Where Temple's bound loses for ¹Σg⁺, ³Σu⁺ and ¹Σu⁺ in two electrons on two charges 3/2 at R = 3 bohr

Two electrons move in the continuum around fixed point charges: X(1) and X(2) are a distance R apart, where R = 3. In atomic units Ĥ = h₁ + h₂ + 1/r₁₂, with h = −∇²/2 − (3/2)/r_X(1) − (3/2)/r_X(2). Energies omit the Coulomb energy among the centres, (9/4)/3 = 0.75. The point group is D∞h, of whose rotations about the z axis only multiples of 45° are used to sort the states. In each of the sectors ¹Σg⁺ (totally symmetric), ³Σu⁺ (transforming like z) and ¹Σu⁺, the levels are E₀ ≤ E₁ ≤ …, with each multiplet counted once. How is a trial function's residual spread over kinetic energy, and what does weighting it gain?

Bounds are rounded outwards (lower ones and ρ down, upper ones up), and gaps and percentages come from the printed numbers. Gaps, w and w·m are rounded up, and shares of ‖r‖² down.

Certified lower bounds on the levels of h include −1.7015 (1σg), −1.5460 (1σu), −0.6696 (2σg) and −0.5414 (2σu). Their sums bound the levels of Ĥ, as the repulsion is positive. Bazley's projection, 1/r₁₂ ≥ (Q r₁₂ Q)⁻¹ with Q spanned by the pairs of 36 orbitals, restores part of it:

sector | some low configurations without repulsion | Bazley's E₀ ≥ | Bazley's E₁ ≥
¹Σg⁺ | (1σg)² −3.4030, (1σu)² −3.0920, 1σg 2σg −2.3711 | −2.9510 | −2.4384
³Σu⁺ | 1σg 1σu −3.2475, 1σg 2σu −2.2429, 1σu 2σg −2.2156 | −2.9097 | −2.0158
¹Σu⁺ | 1σg 1σu −3.2475, 1σg 2σu −2.2429, 1σu 2σg −2.2156 | −2.4886 | −2.0153

For a normalized ψ of K symmetrized correlated Gaussians, λ = ⟨Ĥ⟩ is an upper bound and r = (Ĥ − λ)ψ is the residual. If λ < ρ ≤ E₁, then (Ĥ − E₀)(Ĥ − ρ) ≥ 0, which gives Temple's E₀ ≥ λ − ‖r‖²/(ρ − λ). Even with half its kinetic energy, h is certified to stay above −3. So with T the electrons' kinetic energy and any s > 0, Ĥ + c ≥ (T + s)/2 for c = 6 + s/2. Dividing the product by Ĥ + c discounts the residual's short wavelengths, and gives the weighted bound E₀ ≥ λ − μ(ρ + c)/(ρ − λ) for a certified μ ≥ 2⟨r|(T + s)⁻¹|r⟩. Both norms are rounded up far enough to cover the rounding of λ.

Both norms come from m(t) = ⟨r|exp(−tT)|r⟩, in which kinetic energies above about 1/t are damped: ‖r‖² = m(0), and μ must be at least 2∫exp(−st)m(t)dt over t > 0. That integrand is convex, so trapezoids overestimate it, and any μ ≥ Σ w·m will do. The weight w is exp(−st) times the lengths of the intervals beside t, with 2/s for the unbounded one. Each sector's first table has m for several bases, and that sum for the largest, all rounded up. Its second compares some smaller bases' gaps with their error, estimated by the height δ of their λ above the best one.

¹Σg⁺ has ρ = −2.439, s = 2 and c = 7:

t | m, K = 8 | m, K = 32 | m, K = 128 | w | w·m
0 | 0.884 | 0.188 | 0.0258 | 1.00×10⁻⁶ | 2.58×10⁻⁸
1×10⁻⁶ | not computed | not computed | 0.00392 | 5.00×10⁻⁶ | 1.96×10⁻⁸
5×10⁻⁶ | not computed | not computed | 0.00106 | 1.90×10⁻⁵ | 2.02×10⁻⁸
2×10⁻⁵ | not computed | 0.0576 | 0.000366 | 9.50×10⁻⁵ | 3.48×10⁻⁸
0.0001 | not computed | 0.0177 | 9.24×10⁻⁵ | 0.000480 | 4.44×10⁻⁸
0.0005 | 0.295 | 0.00560 | 2.42×10⁻⁵ | 0.00190 | 4.60×10⁻⁸
0.002 | 0.128 | 0.00193 | 8.75×10⁻⁶ | 0.00947 | 8.29×10⁻⁸
0.01 | 0.0471 | 0.000480 | 2.78×10⁻⁶ | 0.0471 | 1.31×10⁻⁷
0.05 | 0.0120 | 0.000124 | 5.89×10⁻⁷ | 0.172 | 1.02×10⁻⁷
0.2 | 0.00267 | 2.85×10⁻⁵ | 9.70×10⁻⁸ | 0.637 | 6.18×10⁻⁸
1 | 0.000387 | 2.77×10⁻⁶ | 9.63×10⁻⁹ | 0.244 | 2.35×10⁻⁹

The sum is at most 5.71×10⁻⁷. With μ = 5.71×10⁻⁷ and λ = −2.94551900 the gap is 5.71×10⁻⁷·4.561/0.50651900 ≤ 0.00000515, against Temple's 0.0258/0.50651900 ≤ 0.0510. So E₀ ∈ [−2.94552415, −2.94551900].

K | λ | δ | ‖r‖² | μ | Temple gap/δ | weighted gap/δ
2 | −2.887 | 0.0585 | 2.68 | 0.109 | 102 | 19
4 | −2.927 | 0.0185 | 1.73 | 0.0332 | 192 | 17
8 | −2.9413 | 0.00422 | 0.884 | 0.00830 | 417 | 18
16 | −2.94505 | 0.000469 | 0.452 | 0.00110 | 1904 | 21
32 | −2.945475 | 4.40×10⁻⁵ | 0.188 | 0.000110 | 8436 | 23

³Σu⁺ has ρ = −2.016, s = 2 and c = 7:

t | m, K = 8 | m, K = 32 | m, K = 128 | w | w·m
0 | 0.843 | 0.139 | 0.0246 | 1.00×10⁻⁶ | 2.46×10⁻⁸
1×10⁻⁶ | not computed | not computed | 0.00219 | 5.00×10⁻⁶ | 1.10×10⁻⁸
5×10⁻⁶ | not computed | not computed | 0.000286 | 1.90×10⁻⁵ | 5.44×10⁻⁹
2×10⁻⁵ | not computed | 0.0251 | 7.38×10⁻⁵ | 9.50×10⁻⁵ | 7.02×10⁻⁹
0.0001 | not computed | 0.00711 | 2.68×10⁻⁵ | 0.000480 | 1.29×10⁻⁸
0.0005 | 0.213 | 0.00209 | 1.06×10⁻⁵ | 0.00190 | 2.02×10⁻⁸
0.002 | 0.0574 | 0.000624 | 3.77×10⁻⁶ | 0.00947 | 3.58×10⁻⁸
0.01 | 0.0137 | 0.000159 | 1.03×10⁻⁶ | 0.0471 | 4.86×10⁻⁸
0.05 | 0.00386 | 4.33×10⁻⁵ | 2.13×10⁻⁷ | 0.172 | 3.67×10⁻⁸
0.2 | 0.00117 | 9.30×10⁻⁶ | 3.44×10⁻⁸ | 0.637 | 2.20×10⁻⁸
1 | 9.60×10⁻⁵ | 9.61×10⁻⁷ | 3.81×10⁻⁹ | 0.244 | 9.30×10⁻¹⁰

The sum is at most 2.26×10⁻⁷. With μ = 2.26×10⁻⁷ and λ = −2.90712641 the gap is 2.26×10⁻⁷·4.984/0.89112641 ≤ 0.00000127, against Temple's 0.0246/0.89112641 ≤ 0.0277. So E₀ ∈ [−2.90712768, −2.90712641].

K | λ | δ | ‖r‖² | μ | Temple gap/δ | weighted gap/δ
2 | −2.858 | 0.0491 | 2.77 | 0.0984 | 67 | 12
4 | −2.895 | 0.0121 | 1.83 | 0.0262 | 172 | 12
8 | −2.9055 | 0.00163 | 0.843 | 0.00347 | 581 | 12
16 | −2.90694 | 0.000186 | 0.365 | 0.000424 | 2203 | 13
32 | −2.907110 | 1.64×10⁻⁵ | 0.139 | 3.98×10⁻⁵ | 9511 | 14

¹Σu⁺ has ρ = −2.016, s = 2 and c = 7:

t | m, K = 16 | m, K = 64 | m, K = 256 | w | w·m
0 | 0.439 | 0.0737 | 0.0166 | 1.00×10⁻⁶ | 1.66×10⁻⁸
1×10⁻⁶ | not computed | not computed | 0.00188 | 5.00×10⁻⁶ | 9.40×10⁻⁹
5×10⁻⁶ | not computed | not computed | 0.000393 | 1.90×10⁻⁵ | 7.47×10⁻⁹
2×10⁻⁵ | not computed | 0.00969 | 0.000109 | 9.50×10⁻⁵ | 1.04×10⁻⁸
0.0001 | not computed | 0.00336 | 3.00×10⁻⁵ | 0.000480 | 1.44×10⁻⁸
0.0005 | 0.0859 | 0.00107 | 9.79×10⁻⁶ | 0.00190 | 1.87×10⁻⁸
0.002 | 0.0365 | 0.000332 | 3.99×10⁻⁶ | 0.00947 | 3.78×10⁻⁸
0.01 | 0.0116 | 8.38×10⁻⁵ | 1.30×10⁻⁶ | 0.0471 | 6.13×10⁻⁸
0.05 | 0.00270 | 1.89×10⁻⁵ | 3.28×10⁻⁷ | 0.172 | 5.65×10⁻⁸
0.2 | 0.000615 | 3.44×10⁻⁶ | 6.26×10⁻⁸ | 0.637 | 3.99×10⁻⁸
1 | 5.60×10⁻⁵ | 3.68×10⁻⁷ | 6.02×10⁻⁹ | 0.244 | 1.47×10⁻⁹

The sum is at most 2.74×10⁻⁷. With μ = 2.74×10⁻⁷ and λ = −2.43917788 the gap is 2.74×10⁻⁷·4.984/0.42317788 ≤ 0.00000323, against Temple's 0.0166/0.42317788 ≤ 0.0393. So E₀ ∈ [−2.43918111, −2.43917788].

K | λ | δ | ‖r‖² | μ | Temple gap/δ | weighted gap/δ
1 | −2.251 | 0.188 | 2.33 | 0.301 | 53 | 34
2 | −2.384 | 0.0552 | 2.03 | 0.0941 | 100 | 23
4 | −2.415 | 0.0242 | 1.46 | 0.0453 | 151 | 23
16 | −2.4380 | 0.00118 | 0.439 | 0.00215 | 882 | 22
32 | −2.43905 | 0.000128 | 0.244 | 0.000289 | 4506 | 27

At most 2.72 m(t) of ‖r‖² can lie at kinetic energies T < 1/t, so the rest lies higher. That share is shown for the largest basis, using a lower bound on its ‖r‖². The table also gives the factors by which the error and the two norms fall as K grows, and the enclosure's width relative to the ionization energy (the ion's ground energy, from a separate trial function, less this level's upper bound: −1.701 + 2.945 = 1.244 for ¹Σg⁺, −1.701 + 2.907 = 1.206 for ³Σu⁺, −1.701 + 2.439 = 0.738 for ¹Σu⁺).

sector | share of ‖r‖² | K | δ falls by | μ by | ‖r‖² by | width | seconds for the largest basis
¹Σg⁺ | 1 − 2.72·0.00106/0.0257 ≥ 88% at T > 200000 | 8 → 32 | 96 | 75 | 4.7 | 0.00041% | 13
³Σu⁺ | 1 − 2.72·0.00219/0.0245 ≥ 75% at T > 1000000 | 8 → 32 | 99 | 87 | 6.1 | 0.00011% | 13
¹Σu⁺ | 1 − 2.72·0.000393/0.0164 ≥ 93% at T > 200000 | 4 → 32 | 189 | 157 | 6.0 | 0.00044% | 56